Barta bounds for the 3dπ level of OLi¹⁰⁺ at R = 0.8

An electron in ℝ³ has H = −½Δ − 8/r_A − 3/r_B in atomic units, with A and B fixed 0.8 apart. With ξ = (r_A+r_B)/0.8 and η = (r_B−r_A)/0.8, 3dπ is ρe^(iφ)f(ξ)g(η), in cylindrical ρ and φ, where f has no node and g has one node. We enclose its energy E without any integral.

Bounds are rounded outwards (lower ones down, upper ones up). Gaps come from the printed bounds.

For E = −(25/8)p², 2r_Ar_B(H−E) acts on fg as the sum of
X = −(ξ²−1)∂² − 4ξ∂ + p²(ξ²−1) − 8.8ξ and Y = −(1−η²)∂² + 4η∂ + p²(1−η²) − 4η.
X's lowest eigenvalue α and Y's second β grow with p and cancel at 3dπ, so α + β ≥ 0 at some p proves E ≥ −(25/8)p². Barta's inequality, applied between the nodes, keeps them within the ranges of Xf/f and Yg/g for trial functions with the right numbers of nodes. These ratios have poles unless Xf and Yg vanish at the nodes.

From below, take p = 1.48, t = (ξ−1)/(ξ+1) in [0,1), and f = (ξ+1)^(0.98) e^(−1.48ξ)h(t). Then Xf/f has the term (2.96×2.98 − 8.8)ξ ≥ 0.0208, and the rest is −4.8608 − 1.9404t − [t(1−t)²h″ + (2 − 5.96t − 1.96t²)h′]/h. Put h = exp(∫v dt) with v = 0.27. That makes the rest
−5.4008 − 0.4041t + 0.675t² − 0.0729t³,
whose turning and end values are −5.4008 at t = 0, −5.4634 at 0.32 and −5.2028 at 1. Adding the ξ term's 0.0208, α ≥ −5.443.
Put g = (η−0.33)exp(∫v dη) with v = ℓ + (η−0.33)(0.24 − 0.04η), where ℓ ≈ 0.7407 has the least degree that makes Yg vanish at 0.33. Then Yg/g = 2.1904 − 4η − 2.1904η² − (1−η²)(0.6907 + 0.2550η + 0.0112η² − 0.0203η³ + 0.0016η⁴) + 4η(0.6615 + 0.2532η − 0.04η²) − (−4.0088 − 1.5613η − 0.48η² + 0.08η³), the last bracket coming from differentiating the factor (η−0.33). That is
5.5085 − 0.0478η − 0.0181η² + 0.0352η³ + 0.0096η⁴ − 0.0203η⁵ + 0.0016η⁶,
which runs from 5.5345 at η = −1 to 5.4688 at 1. So β ≥ 5.468, α + β ≥ 0.025, and E ≥ −(25/8)(1.48)² ≥ −6.845. Here and below, coefficients are shown rounded, but each step and value uses the exact ones.

From above, take p = 1.46, and f = (ξ+1)^(1.01) e^(−1.46ξ)h(t). Then Xf/f has the term (2.92×3.01 − 8.8)ξ ≤ −0.0108, and the rest is −4.9692 − 2.0301t − [t(1−t)²h″ + (2 − 5.82t − 2.02t²)h′]/h. Put h = exp(∫v dt) with v = 0.26. That makes the rest
−5.4892 − 0.5845t + 0.6604t² − 0.0676t³,
whose turning and end values are −5.4892 at t = 0, −5.6251 at 0.48 and −5.4809 at 1. Adding the ξ term's −0.0108, α ≤ −5.491.
Put g = (η−0.33)exp(∫v dη) with v = ℓ + (η−0.33)(0.23 − 0.04η), where ℓ ≈ 0.7407 has the least degree that makes Yg vanish at 0.33. Then Yg/g = 2.1316 − 4η − 2.1316η² − (1−η²)(0.6851 + 0.2433η + 0.0060η² − 0.0195η³ + 0.0016η⁴) + 4η(0.6648 + 0.2432η − 0.04η²) − (−4.0288 − 1.5613η − 0.46η² + 0.08η³)
= 5.4753 − 0.0230η − 0.0197η² + 0.0228η³ + 0.0044η⁴ − 0.0195η⁵ + 0.0016η⁶,
whose turning and end values are 5.4813 at η = −1, 5.4781 at −0.80, 5.4802 at −0.40 and 5.4420 at 1. So β ≤ 5.482, α + β ≤ −0.009, and E ≤ −(25/8)(1.46)² ≤ −6.66.

At p = 1.48, α's floor −5.443 becomes −6.79 without the coefficient 0.27. At p = 1.48, β's floor 5.468 becomes 4.56 with the node 0.33 at 0.28, 4.89 with the node 0.33 at 0.38, 4.25 without the coefficient 0.24 and 5.32 without the coefficient −0.04. Without (ξ+1)^(0.98), Xf/f would fall like −2.88ξ and give no bound.

Tuning p, the nodes and the polynomials in the two exponents, of the listed degrees in t and η, gives these bounds on E. It starts from a fit to the finite-difference results below. The slack is how far the floors lie under α and β at the true p.
degrees | lower | upper | gap/(−E) | slack under α, β | time
0, 1 | −8.75 | −5.79 | 44% | 1, 1 | 20 ms
0, 2 | −7.71 | −6.18 | 23% | 1, 0.1 | 40 ms
1, 3 | −6.781 | −6.688 | 1.4% | 0.01, 0.001 | 60 ms
1, 4 | −6.781 | −6.689 | 1.4% | 0.01, 0.001 | 60 ms
2, 5 | −6.7732 | −6.7708 | 0.035% | 0.002, 6×10⁻⁵ | 60 ms
3, 7 | −6.77174 | −6.77159 | 0.0022% | 3×10⁻⁵, 2×10⁻⁶ | 80 ms
4, 9 | −6.7717162 | −6.7717114 | 7.1×10⁻⁵% | 4×10⁻⁶, <10⁻⁶ | 90 ms

Finite differences, uncertified, give E ≈ −6.77171 and α = −β ≈ −5.493, with g vanishing at η ≈ 0.332.